Bounds on the charge gap of a C₁₂H₁₀ hydrocarbon with one pentagon and one hexagon in the extended Hubbard model

The molecule is C₁₂H₁₀, with the SMILES C=C1C=CC(c2ccccc2)=C1. Its 12 carbons, numbered in that order, have one π orbital each, and the 13 bonds are 1–2–…–11, 2–12, 5–12 and 6–11. The Hamiltonian is H = −t Σ hᵢⱼ + U Σ nᵢ↑nᵢ↓ + V Σ (nᵢ − 1)(nⱼ − 1), where hᵢⱼ = Σσ (c†ᵢσ cⱼσ + h.c.) hops along a bond. Here t = 1, U = 3 and V = 1 on the bonds, so energies are in units of t.

E(N) is the lowest energy of this finite lattice model with N π electrons and any spin. We bound Δ = E(13) + E(11) − 2E(12), the model's ionization energy less its electron affinity.

Bounds are rounded outwards (lower ones down, upper ones up). Differences and percentages come from the printed numbers.

The Hückel levels are −2.3243, −1.9475, −1.3144, −1, −0.8188, −0.5275, 0.2397, 0.9408, 1, 1.6743, 1.8540 and 2.2238, so 12 free electrons close a shell below a gap of 0.7672. Atom by atom, the frontier orbitals are (0.14, 0.08, 0.47, 0.17, −0.38, 0.20, 0.24, −0.07, −0.28, −0.07, 0.24, −0.57) at −0.5275 and (0.73, −0.18, −0.32, 0.25, 0.26, 0.05, −0.14, −0.02, 0.14, −0.02, −0.14, −0.37) at 0.2397. The interaction alone is least for occupations such as 111111111110, 111111111111 and 211111111111, with 11, 12 and 13 electrons.

energy | N = 11 | N = 12 | N = 13 | second difference
free electrons | −15.3375 | −15.8650 | −15.6253 | 0.7672
least interaction energy | 0 | 0 | 3 | 3
best determinant found (upper bounds) | −10.303 | −9.402 | −7.678 | 0.823
Lanczos vector (upper bounds) | −11.193 | −10.470 | −8.517 | 1.230

The Lanczos vectors have spins 1/2, 0 and 1/2. To prove Δ > 0, lower bounds on E(11) and E(13) must add up to more than 2×(−10.470) = −20.940. For each N we minimize ⟨H⟩ over moments for which ⟨A†B⟩ is a positive semidefinite matrix and ⟨A†(Σnᵢ − N)⟩ = 0, averaging over the symmetry (7↔11, 8↔10), and verify the dual solution in interval arithmetic. For N = 11 and 13 every multiplet has a member with total Sᶻ = ½, so that is fixed too. Rung 0 draws A and B from 1, cᵢσ, nᵢ, nᵢ↑nᵢ↓, cᵢ↑cᵢ↓ and the spins Sᵢ, and each later rung adds a family, all together with adjoints, spin-rotated images and i ↔ j.

rung | added | most moments | seconds | E(11) ≥ | E(12) ≥ | E(13) ≥ | Δ ≥ | Δ ≤
0 | – | 648 | 1.3 | −16.053 | −15.721 | −13.316 | −8.429 | 11.732
1 | nᵢ↓cᵢ↑ on the 12 atoms | 932 | 2.1 | −14.173 | −13.292 | −11.402 | −4.635 | 6.874
2 | c†ᵢσ cⱼσ′ and cᵢσ cⱼσ′ on the 13 bonds | 2562 | 28 | −12.348 | −11.438 | −9.486 | −0.894 | 3.166
3 | Sᶻᵢcⱼ↑ + S⁻ᵢcⱼ↓ on the 13 bonds | 3548 | 55 | −12.050 | −11.144 | −9.244 | −0.354 | 2.578

No rung decides the sign of Δ, which the trial states put at 1.230. The last brackets on the three energies are 0.857, 0.674 and 0.727 wide, which makes that on Δ 2.932 wide, or 238% of the trial states' |Δ|.

Rung 2 gives these bounds when it is told less about the sector.

rung 2 with | E(11) ≥ | E(12) ≥ | E(13) ≥ | Δ ≥ | Δ ≤
no condition on Sᶻ | −12.476 | −11.438 | −9.602 | −1.138 | 3.166
only ⟨Σnᵢ⟩ = N | −12.477 | −11.439 | −9.603 | −1.140 | 3.168

These are some of the last rung's uncertified moments, with the symmetry-averaged trial states' in brackets.

moment | N = 11 | N = 12 | N = 13
⟨n₁⟩ | 0.830 (0.774) | 0.951 (0.923) | 1.108 (1.128)
⟨n₂⟩ | 0.975 (1.020) | 0.981 (0.975) | 1.067 (1.092)
⟨n₃⟩ | 0.900 (0.848) | 1.034 (1.043) | 1.133 (1.171)
⟨n₄⟩ | 0.941 (0.975) | 1.010 (1.007) | 1.110 (1.127)
⟨n₅⟩ | 0.918 (0.863) | 1.011 (1.007) | 1.110 (1.167)
⟨n₆⟩ | 0.944 (0.980) | 0.992 (0.997) | 1.020 (0.973)
⟨n₇⟩ | 0.912 (0.922) | 0.998 (1.002) | 1.079 (1.064)
Σ⟨nᵢ↑nᵢ↓⟩ | 1.632 (1.776) | 2.128 (2.136) | 2.679 (2.774)

For other values of V rung 2 gives:

V | E(11) | E(12) | E(13) | Δ ≥ | trial Δ | Δ ≤
0 | [−10.599, −9.602] | [−9.694, −8.775] | [−7.737, −6.919] | −0.786 | 1.029 | 2.867
0.375 | [−11.167, −10.110] | [−10.263, −9.331] | [−8.302, −7.433] | −0.807 | 1.119 | 2.983
0.75 | [−11.834, −10.715] | [−10.925, −9.975] | [−8.970, −8.041] | −0.854 | 1.194 | 3.094
1.5 | [−13.693, −12.437] | [−12.786, −11.709] | [−10.826, −9.731] | −1.101 | 1.250 | 3.404
3 | [−23.644, −22.526] | [−22.650, −21.104] | [−20.649, −19.519] | −2.085 | 0.163 | 3.255